Pairing of 8 active neutrons in the orbits above ¹⁰⁰Sn: quasi-spin bounds

Above a frozen core, the model keeps five levels (d5/2, g7/2, s1/2, d3/2, h11/2) at ε = 0, 0.2, 2.4, 2.6, 3 MeV, with room for Ω = 3, 4, 1, 2, 6 time-reversed pairs. All 8 neutrons are paired (seniority 0). With p_j pairs in level j, and S₊ = Σ S_j₊ creating a pair in any state,
H = 0.4 p₂ + 4.8 p₃ + 5.2 p₄ + 6 p₅ − G S₊S₋, G = 0.2 MeV.
Bound the lowest energy E in this sector.

Bounds are rounded outwards (lower ones down, upper ones up), and the terms that go into them to the safe side. Gaps come from the printed numbers, unless stated otherwise.

The levels are quasi-spins 3/2, 2, 1/2, 1, 3, with S_j₊S_j₋ = p_j(Ω_j − p_j + 1). The Fermi sea p = (3, 1, 0, 0, 0) gives E ≤ 0.4 − 0.2·(3·1 + 1·4) = −1. The total quasi-spin is ≤ 8, so its Casimir gives S₊S₋ ≤ 4·13 = 52 and E ≥ 0.4 − 0.2·52 = −10. The state φ that attains 52 fills each level to 1/4, and has energy (1/4)·52.8 − 10.4 ≤ 2.800.

Schur complement. The state φ draws 4 of 16 places without replacement, so its energy variance is (4·12/15)·[293.76/16 − (52.8/16)²] ≤ 23.904. Orthogonal to φ the quasi-spin is ≤ 7, so S₊S₋ ≤ 3·12 and H ≥ 0.4 − 0.2·36 = −6.8. The lower root of (2.8 − E)(−6.8 − E) = 23.904 gives E ≥ −8.852.

Cauchy–Schwarz. With weights w = 0.322, 0.391, 0.037, 0.069, 0.181 of sum 1, S₊S₋ ≤ Σ S_j₊S_j₋/w_j, so H ≥ Σ f_j(p_j) with convex f_j:
f₁ = −(0.2/0.322) p(4 − p), increments −1.863, −0.621, 0.621
f₂ = 0.4 p − (0.2/0.391) p(5 − p), increments −1.646, −0.623, 0.400, 1.423
f₃ = 4.8 p − (0.2/0.037) p(2 − p), increments −0.605
f₄ = 5.2 p − (0.2/0.069) p(3 − p), increments −0.597, 5.200
f₅ = 6 p − (0.2/0.181) p(7 − p), increments −0.630, 1.580, 3.790, 6.000, 8.210, 10.420
The 4 smallest increments end at −0.623 (next: −0.621) and give p = (1, 2, 0, 0, 1), so E ≥ −1.8634 − 2.2691 + 0 + 0 − 0.6299 ≥ −4.763.

Two-level pieces. Write H as a sum of four pieces, each with one step of the spectrum and a share of G, so that E is at least the sum of their minima. With q pairs above level k, a piece is tridiagonal in q, for two quasi-spins that Perron–Frobenius makes maximal.
k | piece | quasi-spins | q | lowest ≥
1 | 0.4 q − 0.018 S₊S₋ | 3/2, 13/2 | 1 to 4 | 0.0011
2 | 4.4 q − 0.162 S₊S₋ | 7/2, 9/2 | 0 to 4 | −3.7115
3 | 0.4 q − 0.012 S₊S₋ | 4, 4 | 0 to 4 | −0.3067
4 | 0.8 q − 0.008 S₊S₋ | 5, 3 | 0 to 4 | −0.2377
Piece 1 has diagonal (0.112, 0.296, 0.552, 0.88) and off-diagonal −0.018·(√72, √132, √120). Shifted by −0.0011, its pivots are 0.111, 0.0845, 0.0451, 0.016 > 0.
Piece 2 has diagonal (−2.592, 0.512, 4.264, 8.664, 13.712) and off-diagonal −0.162·(12, √240, √252, √168). Shifted by 3.7115, its pivots are 1.12, 0.848, 0.546, 0.260, 0.49 > 0.
Piece 3 has diagonal (−0.24, 0.088, 0.464, 0.888, 1.36) and off-diagonal −0.012·(√160, √252, √252, √160). Shifted by 0.3067, its pivots are 0.0667, 0.0493, 0.0342, 0.134, 1.5 > 0.
Summing all four, E ≥ −4.255.

Barta. No off-diagonal element of H is positive, so E is at least the least local energy Hψ/ψ of any ψ > 0. With the amplitude Π x_j^p_j on each placement of the 4 pairs, Hψ/ψ = Σ 2ε_j p_j − G[4 + (Σ p_j/x_j)(Σ (Ω_j − p_j) x_j)]. For x = 1, 0.81, 0.26, 0.24, 0.22, the five lowest of the 49 fillings p and the highest are
(3, 1, 0, 0, 0): 0.4 − 0.2·(4 + 4.2346·4.49) ≥ −4.203
(0, 4, 0, 0, 0): 1.6 − 0.2·(4 + 4.9383·5.06) ≥ −4.198
(2, 2, 0, 0, 0): 0.8 − 0.2·(4 + 4.4692·4.68) ≥ −4.184
(1, 3, 0, 0, 0): 1.2 − 0.2·(4 + 4.7038·4.87) ≥ −4.182
(0, 0, 1, 2, 1): 21.2 − 0.2·(4 + 16.725·7.34) ≥ −4.153
(2, 0, 0, 0, 2): 12 − 0.2·(4 + 11.091·5.86) ≥ −1.799
So E ≥ −4.203.

The projected BCS state (S₁₊ + 0.82 S₂₊ + 0.2 S₃₊ + 0.19 S₄₊ + 0.17 S₅₊)⁴|0⟩/4! has a squared norm of about 20.5, the t⁴ coefficient of (1 + t)³ (1 + 0.6724 t)⁴ (1 + 0.04 t) (1 + 0.0361 t)² (1 + 0.0289 t)⁶. It has ⟨p⟩ ≈ 1.77, 1.92, 0.0429, 0.0777, 0.188 and, from unrounded values, Σ 2ε_j⟨p_j⟩ ≤ 2.50247 and ⟨S₊S₋⟩ ≥ 31.02852, so E ≤ 2.50247 − 0.2·31.02852 ≤ −3.7032. Barta's least and greatest local energies Hψ/ψ for a converged ψ > 0 (49 components, 10 ms) give −3.7085 ≤ E ≤ −3.7084, with ⟨p⟩ ≈ 1.78, 1.92, 0.0443, 0.0771, 0.179. That upper bound is a gain of 2.7084 MeV on the sea, of which this projected state misses 0.19%.

The column G = 0.2 gives the gap from each lower bound above to −3.7084, as a share of that gain. The other two use their own gains, and retuned, unrounded bounds.
method | G = 0.05 | G = 0.2 | G = 0.8 | time
Casimir | 1032% | 232% | 43% | <1 ms
Schur | 1505% | 190% | 12% | <1 ms
Cauchy–Schwarz | 105% | 39% | 33% | 50 ms
two-level pieces | 165% | 20% | 1.1% | 60 ms
Barta | 46% | 18% | 1.8% | 30 ms